Is there a gap in a four-state chain with the moves 02 ↔ 20, 13 ↔ 31 ↔ 32 and 21 ↔ 30?

Each site of an infinite chain has the states |0⟩, |1⟩, |2⟩, |3⟩, and H = Σhᵢ, where hᵢ acts on 2 consecutive sites as 3P₁ + P₂ + 3P₃ + P₄, with orthogonal projectors on
P₁: |02⟩ − 3|20⟩
P₂: 3|13⟩ − 2|31⟩ − |32⟩
P₃: |21⟩ − |30⟩
P₄: the span of |03⟩, |23⟩
Bound Δ, the infimum of the positive spectrum over all finite defects and domain walls between zero-energy states.

All bounds are rounded outwards (lower ones down, upper ones up). The percentage width comes from the printed bounds, as does the percentage after “at least”, which is rounded down.

The moves conserve the count N(1) + N(2) + 2N(3). Up to period 3, the repeating patterns on which no term acts are 0, 1, 2, 3, 01, 001 and 011.

Upper bounds. H maps a finite defect in such patterns only to other shapes and positions of it, and any positive level among these is at least Δ (z is the Bloch phase per step, tried at ±1). A search of hundreds of defects for low levels gave these examples:
- …000 2 000… only hops, in steps of 1. On it 10H = 30 − 9z − 9z⁻¹. At z = 1 this is 6/5.
- …222 111… and …222 30 111… form a closed class, which stays in place. On it 2H = [[3,−3], [−3,5]]. Here the lowest level is (4 − √10)/2 ≤ 0.4189.
- …333 1 333… and …333 2 333… form a closed class, which travels in steps of 1. On it 14H = [[13−6z−6z⁻¹,2−3z⁻¹], [2−3z,15]]. At z = 1 the lowest level is (8 − 5√2)/14 ≤ 0.06636.
- …111 3 111… reaches more than 1000 shapes. Keeping 3, 10, 40, 200, 1000 of them, always adding the narrowest neighbour (widths up to 3, 4, 5, 7, 8), and minimizing ⟨H²⟩/⟨H⟩, which ignores zero modes, gives Δ ≤ 0.0949, 0.0734, 0.0661, 0.0641, 0.0637, the last at z = 1.

On 3 sites, h₁+h₂ splits the strings on which it acts into connected classes. Those with the lowest nonzero levels are:
013 031 032: [[9,−6,−3], [−6,18,2], [−3,2,15]]/14, characteristic polynomial (x − 1)(14x² − 28x + 9), eigenvalues (14 − √70)/14, 1, (14 + √70)/14
021 030 201: [[18,−15,−9], [−15,25,0], [−9,0,27]]/10, characteristic polynomial 20x³ − 140x² + 261x − 81, eigenvalues 0.386, 2.64, 3.97
113 131 132 311 312 321 322 330: [[9,−6,−3,0,0,0,0,0], [−6,13,2,−6,0,−3,0,0], [−3,2,10,0,−6,0,−3,0], [0,−6,0,4,0,2,0,0], [0,0,−6,0,4,0,2,0], [0,−3,0,2,0,22,0,−21], [0,0,−3,0,2,0,1,0], [0,0,0,0,0,−21,0,21]]/14, characteristic polynomial x⁴(5488x⁴ − 32928x³ + 64008x² − 48664x + 12123), eigenvalues 0 (×4), 0.503, 0.989, 1.45, 3.05
133 313 323 331 332: [[9,−6,−3,0,0], [−6,13,2,−6,−3], [−3,2,15,0,0], [0,−6,0,4,2], [0,−3,0,2,1]]/14, characteristic polynomial x²(x − 1)(98x² − 196x + 73), eigenvalues 0 (×2), (14 − 5√2)/14, 1, (14 + 5√2)/14
221 230: [[3,−3], [−3,5]]/2, characteristic polynomial 2x² − 8x + 3, eigenvalues (4 − √10)/2, (4 + √10)/2

Lower bounds. Let εₘ be the least nonzero level of m consecutive terms with open ends. Terms more than 1 apart commute, so their products are ≥ 0, and ‖h‖ ≤ 3. Squaring the block and adding its translates, as Knabe did, then gives Δ ≥ (mεₘ − 3)/(m − 1), which no length below makes positive. More flexibly, a semidefinite program makes Σᵢⱼhᵢhⱼ/(m − |i − j|) − γΣhᵢ/m + Y⊗1 − 1⊗Y ≥ 0 on the block, where Y acts on the excited states of m − 1 terms, within each class of strings that they connect. Over all translates Y cancels and only distant products are missing, so H² ≥ γH and Δ ≥ γ.
m | largest matrix | εₘ ≥ | in the class of | unknowns in Y | γ | seconds
2 | 8 | 0.3857 | 021 | 5 | fails (≈ −0.078) | 0.03
3 | 22 | 0.2132 | 0121 | 69 | 0.0332 | 0.3
4 | 67 | 0.1534 | 01121 | 790 | 0.0505 | 1
5 | 232 | 0.1243 | 011121 | 8942 | 0.0578 | 164

What mattered at m = 4. Each version of that inequality is limited by a worst block state (uncertified), whose products at distance 0, 1, … add up to about the best γ, in units of its energy. With Y = 0 it has 15, 37, 41, 7% of its energy on successive terms, whereas Y forces equal shares.
version | % of its energy in the leading parts of h | products by distance | γ
Y = 0 | P₂: 77, P₄: 15, P₃: 7, P₁: 1 | 1.157, −1.341, 0.019, 0.001 | none
no products beyond distance 1 | P₂: 84, P₄: 14, P₃: 2, the rest: <1 | 1.0394, −1.0261 | 0.0133
full | P₂: 96, P₄: 3, P₃: 1, the rest: <1 | 1.0316, −0.9889, 0.0069, 0.0009 | 0.0505

So 0.0578 ≤ Δ ≤ 0.0637, a width of 9.3% of the upper bound. The level ε₅ exceeds Δ by at least 95%.